LiHe₄¹⁰⁺ as a regular pentagon, lowest π state: a lower bound from the local energy, built term by term

An electron moves around these fixed nuclei, with positions (x, y, z) in bohr:
  1: charge 3 at (0.69, 0, 0)
  2: charge 2 at (−0.01, 0.97, 0)
  3: charge 2 at (−1.16, 0.6, 0)
  4: charge 2 at (−1.16, −0.6, 0)
  5: charge 2 at (−0.01, −0.97, 0)
E is the lowest level that is odd in z. In atomic units, without the constant repulsion between the nuclei, H = −∇²/2 + V, where V is the sum over the nuclei of −(charge)/(distance from the nucleus). The lowest such state is χ = z times a positive function, as it has no nodes beyond those that its symmetry forces. Since ∇²χ = 0, ∇²(χf) = χΔf, where Δf = ∇²f + 2∇χ·∇f/χ.
A variational calculation with many Gaussians gives E ≈ −6.129 (computed). The task is to prove a lower bound without a basis set.

Terms that are alike share a coefficient, and are written as sums:
  Σ is over all the nuclei
  Σ_A is over nucleus 1
  Σ_B is over nuclei 2 and 5
  Σ_C is over nuclei 3 and 4
  Σ_K is over the pairs (1, 2) and (1, 5), 1.2 apart
  Σ_L is over the pairs (2, 3) and (5, 4), 1.2 apart
Inside a sum, a is the electron's distance from the first nucleus and b from the second. So |∇a| = 1 and Δa = 4/a, and c = ∇a·∇b is the cosine of the angle between the directions to the two nuclei. Also r² = x² + y² + z².

The local energy of φ = χ exp(−S) is
  W = Hφ/φ = V + ΔS/2 − |∇S|²/2.
For any state ψ of this symmetry, integration by parts gives ⟨ψ|H − W|ψ⟩ = ∫|∇ψ − ψ∇φ/φ|²/2 ≥ 0, so E ≥ inf W (Barta's inequality). Here S must be finite inside the region. It may have cusps, but no kink across a surface, which would add a delta function to W. W is concave in the coefficients of S, so optimizing them is a convex problem with one constraint for each configuration, and only a few constraints are active. Adding a multiple of f to S changes W at the rate Δf/2 − ∇S·∇f. It can raise the best bound by at most its coefficient times the sum of these rates, weighted by the active constraints' Lagrange multipliers. Limits are for ε → 0⁺. Where W diverges, the constraint is that its leading coefficient is not negative, and the rates are those of that coefficient. The rates use the printed coefficients. Multipliers and optimized values are only computed. The multipliers add up to 1, apart from those where W diverges, and negligible ones are left out. “Proved” means that W ≥ the bound was verified for all configurations by interval arithmetic on boxes, with 1/r as a coordinate far away, and with each pole bounded through its coefficient. Proved bounds are rounded down, and the gaps and their percentages come from the bounds and E as printed.

Start with S = α Σ_A(a) + β Σ_B(a) + γ Σ_C(a), a product of orbitals on all the nuclei. W's poles at the nuclei must not be negative, so α ≥ 3/2, β ≥ 1 and γ ≥ 1. But far away all the ∇a are parallel, so |∇S|² tends to at least 121/4, and the best bound is only −121/8. S needs each cusp only near its own nucleus.

Each new term comes from a scan of simple ones, with additive constants sized from the variational calculation. Every candidate in turn is added, with all the coefficients roughly optimized, and one is picked by how close its bound comes to the computed E, with a penalty for a long formula. The other candidates shown are sampled afterwards, favouring those that gain, but leaving out any that beat it or nearly tie. Pairs of the candidates shown are tried too, though some may be skipped. A pair is kept only if it looks clearly better than those tried that include the term picked and have no tiny coefficient. The search also tries dropping a term that it added earlier, or changing any additive constant in it. These tries are reported only when they are adopted.

Round 1. About 270 candidates are tried for a term δf, including these:
  f = Σ_B(1/(0.3 + a²)), Δf = Σ_B(8a²/(0.3 + a²)³ − 10/(0.3 + a²)²).
  f = 1/Σ(a), for which, with m for the sum, ∇m = Σ((1)∇a), Δm = Σ(4/a) and Δf = 2|∇m|²/m³ − Δm/m².
  f = ln(Σ(exp(−1.2a))), for which, with m for the sum, ∇m = Σ((−1.2 exp(−1.2a))∇a), Δm = Σ((1.44 − 4.8/a) exp(−1.2a)) and Δf = Δm/m − |∇m|²/m².
  f = Σ_K(ab/(0.3 + a + b)), Δf = Σ_K(4a/(b(0.3 + a + b)) + 4b/(a(0.3 + a + b)) + 2c/(0.3 + a + b) − 2a(3 + c)/(0.3 + a + b)² − 2b(3 + c)/(0.3 + a + b)² + 4ab(1 + c)/(0.3 + a + b)³).
  f = Σ_K(1/(a² + b²)), Δf = Σ_K(−20/(a² + b²)² + 8a²/(a² + b²)³ + 8b²/(a² + b²)³ + 16abc/(a² + b²)³).
With all the coefficients optimized again:
  f | best δ | bound
  Σ_B(1/(0.3 + a²)) | no gain (meaning under about 1% of what is left to gain)
  1/Σ(a) | −8.3 | −11.57
  ln(Σ(exp(−1.2a))) | −1.3 | −6.26
  Σ_K(ab/(0.3 + a + b)) | 3.4 | −8.25
  Σ_K(1/(a² + b²)) | no gain
Keep ln(Σ(exp(−1.2a))), so that S = α Σ_A(a) + β Σ_B(a) + γ Σ_C(a) + δ ln(Σ(exp(−1.2a))).
With δ = −1.35, γ = 0.19, β = 0.12 and α = 0.7, E ≥ −6.27 is proved, which leaves a gap of 0.14 to the computed E.
At the optimum, the active constraints are:
  (1) (−0.06, 0, 0.86), 1.1 from nucleus 1: multiplier 0.66
  (2) (−0.47, 1.29, 0), 0.56 from nucleus 2: multiplier 0.16
  (3) (1.26, 0, 0), 0.57 from nucleus 1: multiplier 0.13
  (4) (−1.7, 0, 0), 0.81 from nuclei 3 and 4: multiplier 0.05

Round 2. About 230 candidates are tried for a term ηf, including these:
  f = √(3 + r²), Δf = 5/√(3 + r²) − r²/((3 + r²)√(3 + r²)).
  f = Σ_K(ln(a + b)), Δf = Σ_K(4/(a(a + b)) + 4/(b(a + b)) − 2(1 + c)/(a + b)²).
  f = Σ_K((a − b)²/(a + b)²), Δf = Σ_K(8(a − b)/(a(a + b)²) − 8(a − b)/(b(a + b)²) + 4(1 − c)/(a + b)² − 8(a − b)²/(a(a + b)³) − 8(a − b)²/(b(a + b)³) + 12(1 + c)(a − b)²/(a + b)⁴).
  f = Σ_L(ln(a² + b²)), Δf = Σ_L(20/(a² + b²) − 4a²/(a² + b²)² − 4b²/(a² + b²)² − 8abc/(a² + b²)²).
  f = 1/(1 + r²), Δf = 8r²/(1 + r²)³ − 10/(1 + r²)².
  f = Σ_K(ab/(3 + a + b)), Δf = Σ_K(4a/(b(3 + a + b)) + 4b/(a(3 + a + b)) + 2c/(3 + a + b) − 2a(3 + c)/(3 + a + b)² − 2b(3 + c)/(3 + a + b)² + 4ab(1 + c)/(3 + a + b)³).
  f = Σ_L(ln(1 + ab)), Δf = Σ_L(4a/(b(1 + ab)) + 4b/(a(1 + ab)) + 2c/(1 + ab) − a²/(1 + ab)² − b²/(1 + ab)² − 2abc/(1 + ab)²).
With all the coefficients optimized again:
  f | rates at (1), (2), (3), (4) | weighted sum | best η | bound
  √(3 + r²) | 0.37, −0.36, −0.54, −0.71 | 0.081 | 0.81 | −6.223
  Σ_K(ln(a + b)) | −0.16, −0.73, −0.95, −1.4 | −0.42 | −0.12 | −6.230
  Σ_K((a − b)²/(a + b)²) | 0.33, −0.74, −0.19, 0.018 | 0.076 | no gain
  Σ_L(ln(a² + b²)) | 0.11, 2.3, −3.2, −1.7 | −0.060 | no gain
  1/(1 + r²) | 0.031, 0.46, 0.66, 0.39 | 0.20 | 0.068 | −6.257
  Σ_K(ab/(3 + a + b)) | 0.15, 0.034, 0.33, −0.99 | 0.098 | 0.47 | −6.247
  Σ_L(ln(1 + ab)) | 0.19, 0.23, −2.4, 0.37 | −0.13 | −0.13 | −6.252
Keep √(3 + r²), so that S = α Σ_A(a) + β Σ_B(a) + γ Σ_C(a) + δ ln(Σ(exp(−1.2a))) + η√(3 + r²).
With η = 0.8, δ = −1.64, γ = 0.11, β = −0.11 and α = 0.444, E ≥ −6.225 is proved, which leaves a gap of 0.096.
At the optimum, the active constraints are:
  (1) (0.1, 0, 0.7), 0.92 from nucleus 1: multiplier 0.57
  (2) (−2.2, 0, 0), 1.2 from nuclei 3 and 4: multiplier 0.2
  (3) (−0.48, 1.27, 0), 0.56 from nucleus 2: multiplier 0.14
  (4) (1.2, 0.4, 0), 0.65 from nucleus 1: multiplier 0.09

Round 3. About 220 candidates are tried for a term ζf, including these:
  f = ln(0.5 Σ_A(exp(−2a)) + Σ_B(exp(−2a)) + Σ_C(exp(−2a))).
  f = ln(Σ_A(exp(−3a)) + 2 Σ_B(exp(−3a)) + Σ_C(exp(−3a))).
  f = ln(30 Σ_A(exp(−1.5a)) + Σ_B(exp(−1.5a)) + Σ_C(exp(−1.5a))).
  f = ln(Σ(1/(2 + a)⁴)), for which, with m for the sum, ∇m = Σ((−4/(2 + a)⁵)∇a), Δm = Σ(20/(2 + a)⁶ − 16/(a(2 + a)⁵)) and Δf = Δm/m − |∇m|²/m².
One more from the sample is left out, because its weighted sum of rates is unreliable.
With all the coefficients optimized again:
  f | rates at (1), (2), (3), (4) | weighted sum | best ζ | bound
  ln(0.5 Σ_A(exp(−2a)) + Σ_B(exp(−2a)) + Σ_C(exp(−2a))) | 0.031, 2.2, −1.8, 0.55 | 0.26 | 0.35 | −6.191
  ln(Σ_A(exp(−3a)) + 2 Σ_B(exp(−3a)) + Σ_C(exp(−3a))) | 0.65, 3.5, −3.8, 0.031 | 0.54 | 0.032 | −6.209
  ln(30 Σ_A(exp(−1.5a)) + Σ_B(exp(−1.5a)) + Σ_C(exp(−1.5a))) | −1.13, 2.40, 0.698, −0.679 | −0.13 | −0.30 | −6.197
  ln(Σ(1/(2 + a)⁴)) | −0.12, 1.5, −0.83, 0.45 | 0.16 | 0.17 | −6.209
Keep ln(0.5 Σ_A(exp(−2a)) + Σ_B(exp(−2a)) + Σ_C(exp(−2a))), so that S = α Σ_A(a) + β Σ_B(a) + γ Σ_C(a) + δ ln(Σ(exp(−1.2a))) + η√(3 + r²) + ζ ln(0.5 Σ_A(exp(−2a)) + Σ_B(exp(−2a)) + Σ_C(exp(−2a))).
With ζ = 0.4, η = 0.85, δ = −2.7, γ = −0.04, β = −0.062 and α = 0.146, E ≥ −6.194 is proved, which leaves a gap of 0.065.
At the optimum, the active constraints are:
  (1) (−0.04, 0.43, 0.69), 0.88 from nucleus 2: multiplier 0.7
  (2) (−2.1, 0.7, 0), 0.95 from nucleus 3: multiplier 0.23
  (3) (1.1, 0, 0), 0.41 from nucleus 1: multiplier 0.07

Round 4. About 220 candidates are tried for a term κf, including these:
  f = Σ_C(√(0.3 + a²)), Δf = Σ_C(5/√(0.3 + a²) − a²/((0.3 + a²)√(0.3 + a²))).
  f = ln(Σ(exp(−3a))), for which, with m for the sum, ∇m = Σ((−3 exp(−3a))∇a), Δm = Σ((9 − 12/a) exp(−3a)) and Δf = Δm/m − |∇m|²/m².
  f = √(0.3 + r²), Δf = 5/√(0.3 + r²) − r²/((0.3 + r²)√(0.3 + r²)).
  f = Σ_L((a − b)⁴), Δf = Σ_L(16(a − b)³/a − 16(a − b)³/b + 24(1 − c)(a − b)²).
  f = ln(30 Σ_A(exp(−2a)) + Σ_B(exp(−2a)) + Σ_C(exp(−2a))).
  f = Σ_C(1/(0.3 + a²)), Δf = Σ_C(8a²/(0.3 + a²)³ − 10/(0.3 + a²)²).
With all the coefficients optimized again:
  f | rates at (1), (2), (3) | weighted sum | best κ | bound
  Σ_C(√(0.3 + a²)) | 0.92, −1.5, −3.3 | 0.068 | 0.24 | −6.174
  ln(Σ(exp(−3a))) | −0.17, 2.7, −5.8 | 0.096 | no gain
  √(0.3 + r²) | 0.74, −1.9, −0.68 | 0.033 | 0.14 | −6.188
  Σ_L((a − b)⁴) | 1.2, −9.3, −3.7 | −1.6 | −0.0072 | −6.184
  ln(30 Σ_A(exp(−2a)) + Σ_B(exp(−2a)) + Σ_C(exp(−2a))) | −0.76, 2.7, −4.4 | −0.22 | −0.048 | −6.185
  Σ_C(1/(0.3 + a²)) | 0.33, 3.1, 0.65 | 0.99 | 0.026 | −6.172
Keep Σ_C(1/(0.3 + a²)), so that S = α Σ_A(a) + β Σ_B(a) + γ Σ_C(a) + δ ln(Σ(exp(−1.2a))) + η√(3 + r²) + ζ ln(0.5 Σ_A(exp(−2a)) + Σ_B(exp(−2a)) + Σ_C(exp(−2a))) + κ Σ_C(1/(0.3 + a²)).
With κ = 0.026, ζ = 0.3, η = 0.8, δ = −2.38, γ = 0.017, β = −0.07 and α = 0.283, E ≥ −6.173 is proved, which leaves a gap of 0.044.
At the optimum, the active constraints are:
  (1) (−0.06, 0.55, 0.79), 0.90 from nucleus 2: multiplier 0.52
  (2) (1.3, 0, 0), 0.61 from nucleus 1: multiplier 0.17
  (3) (−0.295, 0.314, 0), 0.72 from nucleus 2: multiplier 0.17
  (4) (−2.3, 0.7, 0), 1.1 from nucleus 3: multiplier 0.14

Round 5. About 210 candidates are tried for a term νf, including these:
  f = Σ_K((a − b)²), Δf = Σ_K(20 − 8a/b − 8b/a − 4c).
  f = Σ_C(1/(3 + a²)), Δf = Σ_C(8a²/(3 + a²)³ − 10/(3 + a²)²).
  f = ln(0.03 Σ_A(exp(−1.5a)) + Σ_B(exp(−1.5a)) + Σ_C(exp(−1.5a))).
  f = x²/√(0.3 + r²), Δf = −9x²/((0.3 + r²)√(0.3 + r²)) + 3r²x²/((0.3 + r²)²√(0.3 + r²)) + 2/√(0.3 + r²).
With all the coefficients optimized again:
  f | rates at (1), (2), (3), (4) | weighted sum | best ν | bound
  Σ_K((a − b)²) | 0.85, −5.4, 1.7, −0.52 | −0.26 | −0.0064 | −6.171
  Σ_C(1/(3 + a²)) | 0.0111, 0.257, −0.532, 0.302 | 0.0013 | no gain
  ln(0.03 Σ_A(exp(−1.5a)) + Σ_B(exp(−1.5a)) + Σ_C(exp(−1.5a))) | −0.19, 2.0, −2.5, 2.0 | 0.096 | 0.091 | −6.164
  x²/√(0.3 + r²) | 0.89, −4.2, 0.097, −3.4 | −0.71 | −0.018 | −6.162
Keep x²/√(0.3 + r²), so that S = α Σ_A(a) + β Σ_B(a) + γ Σ_C(a) + δ ln(Σ(exp(−1.2a))) + η√(3 + r²) + ζ ln(0.5 Σ_A(exp(−2a)) + Σ_B(exp(−2a)) + Σ_C(exp(−2a))) + κ Σ_C(1/(0.3 + a²)) + νx²/√(0.3 + r²).
With ν = −0.018, κ = 0.025, ζ = 0.22, η = 0.86, δ = −2.14, γ = 0.028, β = −0.05 and α = 0.304, E ≥ −6.164 is proved, which leaves a gap of 0.035.
At the optimum, the active constraints are:
  (1) (−0.07, 0.55, 1.06), 1.1 from nucleus 2: multiplier 0.59
  (2) (−0.21, 0.34, 0.12), 0.67 from nucleus 2: multiplier 0.19
  (3) (1.1, 0, 0), 0.41 from nucleus 1: multiplier 0.09
  (4) (−0.4, 1.6, 0), 0.74 from nucleus 2: multiplier 0.06
  (5) (−2.2, 0.7, 0), 1.0 from nucleus 3: multiplier 0.05
  (6) (−1.44, 0.35, 0), 0.38 from nucleus 3: multiplier 0.02

Round 6. About 210 candidates are tried for a term τf, including these:
  f = ln(Σ_A(exp(−3a)) + 30 Σ_B(exp(−3a)) + Σ_C(exp(−3a))).
  f = z²/(1 + r²)², Δf = 6/(1 + r²)² − 36z²/(1 + r²)³ + 24r²z²/(1 + r²)⁴.
  f = ln(Σ_A(exp(−1.5a)) + 0.2 Σ_B(exp(−1.5a)) + Σ_C(exp(−1.5a))).
  f = ln(Σ_A(exp(−3a)) + 0.1 Σ_B(exp(−3a)) + Σ_C(exp(−3a))).
With all the coefficients optimized again:
  f | rates at (1), (2), (3), (4), (5), (6) | weighted sum | best τ | bound
  ln(Σ_A(exp(−3a)) + 30 Σ_B(exp(−3a)) + Σ_C(exp(−3a))) | 1.0, −6.5, 0.93, −0.60, 4.4, −3.0 | −0.44 | −0.0096 | −6.159
  z²/(1 + r²)² | −0.28, 2.0, 0.61, 0.22, 0.075, 0.29 | 0.29 | 0.0027 | −6.162
  ln(Σ_A(exp(−1.5a)) + 0.2 Σ_B(exp(−1.5a)) + Σ_C(exp(−1.5a))) | 1.04, −1.88, −2.43, 0.974, 1.72, −3.55 | 0.11 | 0.10 | −6.159
  ln(Σ_A(exp(−3a)) + 0.1 Σ_B(exp(−3a)) + Σ_C(exp(−3a))) | 3.0, −1.6, −6.5, 1.8, 3.1, −8.8 | 0.97 | 0.013 | −6.154
Keep ln(Σ_A(exp(−3a)) + 0.1 Σ_B(exp(−3a)) + Σ_C(exp(−3a))), so that S = α Σ_A(a) + β Σ_B(a) + γ Σ_C(a) + δ ln(Σ(exp(−1.2a))) + η√(3 + r²) + ζ ln(0.5 Σ_A(exp(−2a)) + Σ_B(exp(−2a)) + Σ_C(exp(−2a))) + κ Σ_C(1/(0.3 + a²)) + νx²/√(0.3 + r²) + τ ln(Σ_A(exp(−3a)) + 0.1 Σ_B(exp(−3a)) + Σ_C(exp(−3a))).
With τ = 0.012, ν = −0.02, κ = 0.022, ζ = 0.25, η = 0.87, δ = −2.25, γ = 0.025, β = −0.073 and α = 0.305, E ≥ −6.155 is proved, which leaves a gap of 0.026.

In all, S = 0.305 Σ_A(a) − 0.073 Σ_B(a) + 0.025 Σ_C(a) − 2.25 ln(Σ(exp(−1.2a))) + 0.87√(3 + r²) + 0.25 ln(0.5 Σ_A(exp(−2a)) + Σ_B(exp(−2a)) + Σ_C(exp(−2a))) + 0.022 Σ_C(1/(0.3 + a²)) − 0.02x²/√(0.3 + r²) + 0.012 ln(Σ_A(exp(−3a)) + 0.1 Σ_B(exp(−3a)) + Σ_C(exp(−3a)))
gives E ≥ −6.155. The gap is 0.42% of the binding energy, −E.